Magnetization steps of spins 1/2 on a 3×4 grid

All 12 sites have spin s = 1/2. H = Σ J Sᵢ·Sⱼ over 17 bonds:
J = 1 on 1–2, 1–5, 2–3, 2–6, 3–4, 3–7, 4–8, 5–6, 5–9, 6–7, 6–10, 7–8, 7–11, 8–12, 9–10, 10–11, 11–12
Bound the lowest energy E(S) of each total spin. With M the total Sᶻ, which M are provably the ground state's in H − hM?

Bounds on E(S) are rounded outwards (lower ones down, upper ones up), and the largest ε is rounded up. Gaps, steps and percentages come from the printed numbers.

The polarized state has E(6) = 17×0.25 = 4.25. A magnon Σ uᵢS⁻ᵢ lowers this by ε if εuᵢ = Σⱼ J sⱼ(uᵢ − uⱼ). Here Σⱼ J sⱼ is 1 on {1,4,9,12}, 1.5 on {2,3,5,8,10,11} and 2 on {6,7}, which leads to ε(ε − 1/2)(ε − 1)(ε − 3/2)²(ε − 5/2)(ε² − 2ε + 1/2)(ε² − 3ε + 7/4)(ε² − 5ε + 23/4) = 0. The largest ε is the top root of ε² − 5ε + 23/4, just under 3.2072. Magnons are bosons whose hard cores and SᶻSᶻ repulsion (J > 0) only raise the energy, so E(6 − k) ≥ 4.25 − 3.2072k, and ε is the saturation field.

For S = 2, split H − (19/11)M into solvable pieces, whose minima add up to a lower bound. S(A) sums the spins on the sites A, and a ⊗ b → c gives the sizes of two spins and of their sum. M′ is a piece's own M:
  (5/11) S₁·S₂ − (5/11)M′ is least at 1/2 ⊗ 1/2 → 0: (5/11)×(−3/4) − (5/11)×0 = −15/44; likewise S₃·S₄, S₉·S₁₀ and S₁₁·S₁₂
  (9/22) S₂·S₃ − (9/22)M′ is least at 1/2 ⊗ 1/2 → 0: (9/22)×(−3/4) − (9/22)×0 = −27/88; likewise S₁₀·S₁₁
  (1/11) S₂·S(1,3,6) is least at 1/2 ⊗ 3/2 → 1: (1/11)×(−5/4) = −5/44; likewise S₃·S(2,4,7), S₁₀·S(6,9,11) and S₁₁·S(7,10,12)
  (6/11) S₅·S(1,9) − (9/11)M′ is least at 1/2 ⊗ 1 → 1/2: (6/11)×(−1) − (9/11)×(1/2) = −21/22; likewise S₈·S(4,12)
  (1/22) S₆·S(2,5,7) is least at 1/2 ⊗ 3/2 → 1: (1/22)×(−5/4) = −5/88; likewise S₆·S(5,7,10), S₇·S(3,6,8) and S₇·S(6,8,11)
  (5/11) S(1,6)·S(2,5) − (5/11)M′ is least at 1 ⊗ 1 → 0: (5/11)×(−2) − (5/11)×0 = −10/11; likewise S(3,8)·S(4,7), S(5,10)·S(6,9) and S(7,12)·S(8,11)
  (9/22) S(2,7)·S(3,6) − (9/22)M′ is least at 1 ⊗ 1 → 0: (9/22)×(−2) − (9/22)×0 = −9/11; likewise S(6,11)·S(7,10)
Bonds in several pieces get their full J: 2×5/11 + 1/11 = 1 on 1–2; 6/11 + 5/11 = 1 on 1–5; 2×9/22 + 2×1/11 = 1 on 2–3; 5/11 + 9/22 + 1/11 + 1/22 = 1 on 2–6; 2×5/11 + 2×1/22 = 1 on 5–6; 2×9/22 + 4×1/22 = 1 on 6–7 (and bonds equivalent by symmetry). The pieces' fields total 9/11 + 2×5/11 = 19/11 on 1, 4, 5, 8, 9, 12; 2×5/11 + 2×9/22 = 19/11 on 2, 3, 6, 7, 10, 11. The sum is −4×15/44 − 2×27/88 − 4×5/44 − 2×21/22 − 4×5/88 − 4×10/11 − 2×9/11 = −433/44, so at M = S, E(S) ≥ −433/44 + (19/11)S.

A moment bound minimizes ⟨H⟩ requiring only ⟨O†O⟩ ≥ 0 for spin polynomials O of a given degree (at degree 3, scalars and vectors on connected sites), and that S² acts as S(S+1) in the moments used. From degree 2 it also uses two facts about a sector's lowest state: ⟨[H, Sᵢ·Sⱼ×Sₖ]⟩ = 0, and ⟨[O, [H, O]]⟩ ≥ 0 for O = Σ c Sᵢ·Sⱼ. At S = 2 the sizes are 22 (<0.1 s), 427 (0.6 s) and 1252 (2 s) moments. Certified bounds on E(S), with the pieces retuned for each S:
S | multiplets | magnons ≥ | pieces ≥ | degree 1 ≥ | degree 2 ≥ | degree 3 ≥ | trial ≤
5 | 11 | 1.042 | 0.875 | −6.207 | 1.042 | 1.042 | 1.043
4 | 54 | −2.165 | −2.150 | −8.456 | −1.536 | −1.488 | −1.478
3 | 154 | −5.372 | −4.569 | −10.222 | −3.631 | −3.551 | −3.508
2 | 275 | −8.579 | −6.387 | −11.515 | −5.244 | −5.164 | −5.118
1 | 297 | −11.786 | −7.250 | −12.348 | −6.268 | −6.202 | −6.169
0 | 132 | −14.994 | −7.250 | −12.751 | −6.713 | −6.694 | −6.691

Relative to the spectrum's width, about 4.25 + 6.691 = 10.941, the worst gaps to the trial energies are 76% for magnons (at S = 0), 12% for pieces (at S = 2), 66% for degree 1 (at S = 5), 1.2% for degree 2 (at S = 2) and 0.42% for degree 3 (at S = 2).

M = S is lowest wherever its trial energy − hS is below the lower bound − hS′ of every other spin S′. That proves these steps below saturation:
  M = 0 between h = 0 and −6.202 + 6.691 = 0.489
  M = 1 between h = −6.169 + 6.694 = 0.525 and −5.164 + 6.169 = 1.005
  M = 2 between h = −5.118 + 6.202 = 1.084 and −3.551 + 5.118 = 1.567
  M = 3 between h = −3.508 + 5.164 = 1.656 and −1.488 + 3.508 = 2.02
  M = 4 between h = −1.478 + 3.551 = 2.073 and 1.042 + 1.478 = 2.52
  M = 5 between h = 1.043 + 1.488 = 2.531 and 4.25 − 1.043 = 3.207
The widest of these, at 5/6 of the full M, spans 21% of the saturation field. The graph is bipartite, so Lieb–Mattis gives S = 0 at h = 0 without any numerics.